Density-matrix conditions for a C₁₂H₁₀ hydrocarbon with one square and one hexagon in the Hubbard model

The molecule is C₁₂H₁₀, with the SMILES C=Cc1ccc(C2=CC=C2)cc1. Its 12 carbons, numbered in that order, have one π orbital each, and the 13 bonds are 1–2–…–10, 11–12, 3–12, 6–11 and 7–10. The Hamiltonian is H = −Σ tᵢⱼhᵢⱼ + U Σ nᵢ↑nᵢ↓, where hᵢⱼ = Σσ (c†ᵢσ cⱼσ + h.c.) hops along a bond. The hopping tᵢⱼ is 1.1 on 1–2, 0.9 on 2–3 and 6–7, and 1 on the other bonds, with U = 1.

We bound E₀, the lowest energy of this finite lattice model with 12 π electrons and any spin, by minimizing ⟨H⟩ under conditions that every two-electron density matrix obeys. The dual solutions are verified in interval arithmetic.

Bounds are rounded outwards (lower ones down, upper ones up, after a tiny safety margin that can shift even round values). Gaps, gains and their percentages come from the printed numbers.

The Hückel levels are ±2.291, ±1.982, ±1.418, ±1, ±0.800 and 0 (twice), so 12 free electrons leave an open shell, with two in the two orbitals at 0. The best determinant found, which breaks spin symmetry with |n↑ − n↓| up to 0.57, gives E₀ ≤ −12.2152 and a Lanczos vector of spin 0 over 853,776 determinants gives E₀ ≤ −12.4116, a correlation energy of 0.1964.

Averaged over spin rotations and the four permutations of the atoms that preserve H, the one- and two-electron density matrices have 2415 distinct entries, which fix ⟨H⟩ and are tied by ⟨Σnᵢ⟩ = 12 and ⟨c†c(Σnᵢ − 12)⟩ = 0. Condition D asks for ⟨A†A⟩ ≥ 0 for every combination A of products cc, which gives blocks of 78 singlet and 66 triplet pairs. Alone, it lets all 66 electron pairs take the ground state of two electrons with the one-body terms divided by 11. That energy is at least −0.3953 for a singlet and −0.3886 for a triplet, so E₀ ≥ 66×(−0.3953) = −26.0898. This puts 10.03 electrons in one orbital.

Q does the same for c†c†, and G for c†c less a constant, with 144 charge and 144 spin operators. T1 and T2 ask for ⟨A†A + AA†⟩ ≥ 0 with A made of ccc or of c†cc, in which three-electron terms cancel. Here their terms lie on at most two atoms or on one of the 17 connected triples. Symmetry splits the blocks further.

conditions | largest block | seconds | E₀ ≥ | gap/correlation energy
DQ | 49 | 6.7 | −13.168 | 385%
DG | 86 | 19 | −12.4837 | 37%
DQG | 86 | 24 | −12.4676 | 29%
DQG + T1 | 95 | 28 | −12.4516 | 20%
DQG + T2 terms within a bond | 86 | 24 | −12.4676 | 29%
DQG + T2 terms on any two atoms | 240 | 35 | −12.4590 | 24%
DQG + T1 + T2 | 294 | 60 | −12.4340 | 11%

The optima found violate the missing conditions by these lowest eigenvalues, for A with a unit vector of coefficients over distinct products of spin orbitals.

optimum | Q (singlet, triplet) | G (charge, spin) | T1 (spin ½, 3/2) | T2 (spin ½, 3/2)
D | −4.8, −4.8 | −19, −50 | −3.6, −2.4 | −21, −19
DQ | imposed | −0.30, −0.22 | −0.069, −0.016 | −0.26, −0.18
DG | −0.036, −0.0033 | imposed | −0.023, −0.0061 | −0.034, −0.0076
DQG | imposed | imposed | −0.0042, −0.0045 | −0.0068, −0.0078
DQG + T1 | imposed | imposed | imposed | −0.0040, −0.0055

A most violated T2 operator at the DQG optimum has 0%, 68% and 32% of its weight on one, two and three atoms. Of the 0.0336 that T1 and T2 gain together, T1 alone brings 48% and T2 within bonds 0%. Taking one block out of DQG lowers its unrounded bound by 0.168 for G's spin block, 0.030 for G's charge block, 0.010 for D's singlets, 0.010 for Q's singlets, 0.001 for D's triplets and 0.001 for Q's triplets. Some of the uncertified optimal moments compare with the symmetry-averaged trial state's as follows.

moment | DQ | DQG | all five | trial state
⟨n₁↑n₁↓⟩ | 0.110 | 0.195 | 0.196 | 0.198
⟨n₂↑n₂↓⟩ | 0.113 | 0.204 | 0.206 | 0.207
⟨n₃↑n₃↓⟩ | 0.119 | 0.208 | 0.216 | 0.221
⟨n₄↑n₄↓⟩ | 0.123 | 0.209 | 0.213 | 0.216
⟨n₅↑n₅↓⟩ | 0.118 | 0.205 | 0.209 | 0.214
⟨h₁₂⟩ | 1.796 | 1.803 | 1.805 | 1.812
⟨h₂₃⟩ | 0.690 | 0.735 | 0.731 | 0.723
⟨h₃₄⟩ | 1.172 | 1.192 | 1.197 | 1.202
⟨h₄₅⟩ | 1.356 | 1.373 | 1.374 | 1.375
⟨h₅₆⟩ | 1.122 | 1.151 | 1.158 | 1.165
⟨S₁·S₂⟩ | −0.748 | −0.392 | −0.391 | −0.392
⟨S₂·S₃⟩ | −0.126 | −0.072 | −0.063 | −0.059
⟨S₃·S₄⟩ | −0.345 | −0.171 | −0.168 | −0.166
⟨S₄·S₅⟩ | −0.450 | −0.227 | −0.224 | −0.220
natural occupation 5 | 1.967 | 1.972 | 1.972 | 1.976
natural occupation 6 | 1.000 | 1.000 | 1.000 | 1.000
natural occupation 7 | 1.000 | 1.000 | 1.000 | 1.000
natural occupation 8 | 0.033 | 0.028 | 0.028 | 0.024

As U varies, the first three rungs give these lower bounds.

U | best determinant | trial spin | E₀ ≤ | DQ | DG | DQG | last gap/correlation energy
−4 | −29.856 | 0 | −31.202 | −264.001 | −31.759 | −31.645 | 33%
1 | −12.2152 | 0 | −12.4116 | −13.168 | −12.4837 | −12.4676 | 29%
2 | −9.553 | 0 | −10.282 | −12.075 | −10.502 | −10.459 | 24%
4 | −5.856 | 0 | −7.202 | −10.597 | −7.721 | −7.647 | 33%
8 | −3.131 | 0 | −4.192 | −8.778 | −4.865 | −4.803 | 58%
16 | −1.594 | 0 | −2.212 | −6.775 | −2.738 | −2.708 | 80%